Ground-state bootstrap of three coupled Kerr oscillators with two- and three-photon driving

Bosonic modes a, b and c have, with no cut-off on the number of quanta,
  H = a†²a² − a†a + b†²b² − b†b + 0.5(b†³ + b³) + c†²c² + c†c + 2(c†² + c²) − 0.25(a†²b + b†a²) + b†c†bc.
Bound its lowest eigenvalue E₀ on both sides.

Bounds, including derived ones, are rounded outwards (lower ones down, upper ones up). Widths, growth factors and percentages come from the printed numbers.

H conserves a†a + 2b†b modulo 6. Means are taken in a ground state, averaged over all phase rotations that fix H and complex conjugation, so they are real. The equations of motion are
  [a, H] = 2a†a² − 0.5a†b − a
  [b, H] = 2b†b² + c†bc − 0.25a² + 1.5b†² − b
  [c, H] = b†bc + 2c†c² + 4c† + c
Stationarity, ⟨[O, H]⟩ = 0, gives
  O = c²: 2⟨b†bc²⟩ + 4⟨c†c³⟩ + 4⟨c²⟩ + 8⟨c†c⟩ + 4 = 0
  O = b³: 6⟨b†b⁴⟩ + 3⟨c†b³c⟩ − 0.75⟨a²b²⟩ + 4.5⟨b†²b²⟩ + 3⟨b³⟩ + 9⟨b†b⟩ + 3 = 0
  O = b†a²: 4⟨a†b†a³⟩ − 2⟨b†²a²b⟩ − ⟨b†c†a²c⟩ + 0.25⟨a†²a²⟩ − 1.5⟨a²b²⟩ − ⟨a†b†ab⟩ + ⟨b†a²⟩ − 0.5⟨b†b⟩ = 0
No operator lowers the ground energy, so ⟨O†[H, O]⟩ ≥ 0:
  O = a: −2⟨a†²a²⟩ + 0.5⟨b†a²⟩ + ⟨a†a⟩ ≥ 0
  O = a†: 2⟨a†²a²⟩ − 0.5⟨b†a²⟩ + 3⟨a†a⟩ − 1 ≥ 0
  O = b: −2⟨b†²b²⟩ − ⟨b†c†bc⟩ + 0.25⟨b†a²⟩ − 1.5⟨b³⟩ + ⟨b†b⟩ ≥ 0
  O = b†: 2⟨b†²b²⟩ + ⟨b†c†bc⟩ − 0.25⟨b†a²⟩ + 1.5⟨b³⟩ + 3⟨b†b⟩ + ⟨c†c⟩ − 1 ≥ 0
  O = a†a: ⟨b†a²⟩ ≥ 0
  O = a†b: 2⟨a†²b†a²b⟩ − 2⟨a†b†²ab²⟩ − ⟨a†b†c†abc⟩ + 0.25⟨a†b†a³⟩ − 0.5⟨b†²a²b⟩ − 1.5⟨a†ab³⟩ + 4⟨a†b†ab⟩ − 2⟨b†²b²⟩ − ⟨b†c†bc⟩ + 0.25⟨b†a²⟩ − 1.5⟨b³⟩ ≥ 0

A product of two consecutive integers is nonnegative, so it may be subtracted:
  H − 0.49612(a†a − 1)(a†a − 2) − 0.00194(a†a − 2)(a†a − 3) − 0.0905(b†b − 1)(b†b − 2) − 0.0566(b†b − 2)(b†b − 3) − 0.0017(c†c − 1)(c†c − 2) = 0.50194a†²a² + 0.8529b†²b² + b†c†bc + 0.9983c†²c² − 0.25(a†²b + b†a²) + 0.5(b†³ + b³) − 0.5926b†b + 2(c†² + c²) + 1.0034c†c − 1.52788
This equals −5 + Σ v†Gv, where the positive pivots of G's Gaussian elimination show that it is a sum of squares:
  v = (c², b†b, 1), G = [0.9983, −0.415, 1.583; −0.415, 0.243, −0.7978; 1.583, −0.7978, 2.83512], pivots ≈ 1.0, 0.070, 0.048
    v†Gv = 0.243b†²b² − 0.415(b†c†²b + b†bc²) + 0.9983c†²c² − 1.3526b†b + 1.583(c†² + c²) + 2.83512
  v = (b², b†), G = [0.6099, 0.5; 0.5, 0.411], pivots ≈ 0.61, 0.0011
    v†Gv = 0.6099b†²b² + 0.5(b†³ + b³) + 0.411b†b + 0.411
  v = (c, c†), G = [0.7774, 0.417; 0.417, 0.226], pivots ≈ 0.78, 0.0023
    v†Gv = 0.417(c†² + c²) + 1.0034c†c + 0.226
  v = (a², b), G = [0.50194, −0.25; −0.25, 0.126], pivots ≈ 0.50, 0.0015
    v†Gv = 0.50194a†²a² − 0.25(a†²b + b†a²) + 0.126b†b
  v = (bc, c†b), G = [0.777, 0.415; 0.415, 0.223], pivots ≈ 0.78, 0.0013
    v†Gv = 0.415(b†c†²b + b†bc²) + b†c†bc + 0.223b†b
So E₀ ≥ −5. With squares only, the optimum has ⟨(a†a − 1)(a†a − 2)⟩ = −0.24, which no whole number of quanta allows. Imposing the sign of such products, near the mean numbers that diagonalization gives for the Kerr modes and their total, closes 17% of its distance from the best upper bound found below.

By themselves, squares O†O with O above degree 2 add nothing, since their leading terms can't cancel. They count in the rows that impose both ⟨O†O⟩ ≥ 0 and ⟨O†[H, O]⟩ ≥ 0, which do not use the products. The table has the least and greatest ⟨H⟩ that the constraints allow, for all O up to a degree, from exactly checked semidefinite duals. The width between them is relative to 1.70, the best upper bound's gain over the best coherent state, whose energy is about −2.626.

constraints | free moments | lower | upper | width | seconds
squares only | 17 | −5.047 | none | — | 0.1
squares and such products | 17 | −4.928 | none | — | 0.2
both, degree 2 | 31 | −5.046 | −2.02 | 1.8 | 0.3
both, degree 3 | 96 | −4.400 | −3.10 | 0.76 | 1
both, degree 4 | 238 | −4.32646 | −3.64 | 0.40 | 23

A trial state with 18 oscillator states a mode gives E₀ ≤ −4.32584. With constraints left out at degree 3, each bound's distance from the opposite end of the best interval, [−4.32646, −4.32584], grows by the factor in brackets:

restriction | lower | upper
O above degree 2 only annihilates | −4.95 (×8.4) | −2.54 (×1.5)
O above degree 2 has at most one creation operator | −4.72 (×5.3) | −2.60 (×1.4)
no O above degree 2 mixes modes | −4.74 (×5.6) | −2.84 (×1.2)
⟨O†[H, O]⟩ ≥ 0 only to degree 2, stationarity kept | −4.420 (×1.3) | −2.61 (×1.4)
⟨O†O⟩ only to degree 2 | −5.01 (×9.2) | −2.89 (×1.2)

With ⟨H⟩ at most the trial state's energy, the constraints bound other means, beside uncertified values.

mean of | certified at degree 3 | an optimum with squares only
a†a | [0.97, 1.35] | 1.41
b†b | [1.11, 1.48] | 1.98
c†c | [0.46, 0.67] | 0.41
a†²a² | [0.10, 0.59] | 0.59
a†b†ab | [1.13, 1.80] | 2.81

The best coherent state, rounded to a = 0.7 + 0.4i, b = 0.4 + 0.7i and c = 1.1i, gives E₀ ≤ −2.620. On the Fock states |1, 1, 0⟩, |1, 1, 2⟩, |1, 1, 4⟩, |1, 4, 0⟩, |3, 0, 0⟩,
  H = [−2, 2√2, 0, √6, −0.25√6; 2√2, 4, 4√3, 0, 0; 0, 4√3, 18, 0, 0; √6, 0, 0, 7, 0; −0.25√6, 0, 0, 0, 3],
and the vector (1, −0.49, 0.15, −0.22, 0.09) gives E₀ ≤ −3.97. The ratio ⟨a†²a²⟩/⟨a†a⟩² is in [0.05, 0.63], so the number distribution is narrower than Poisson's.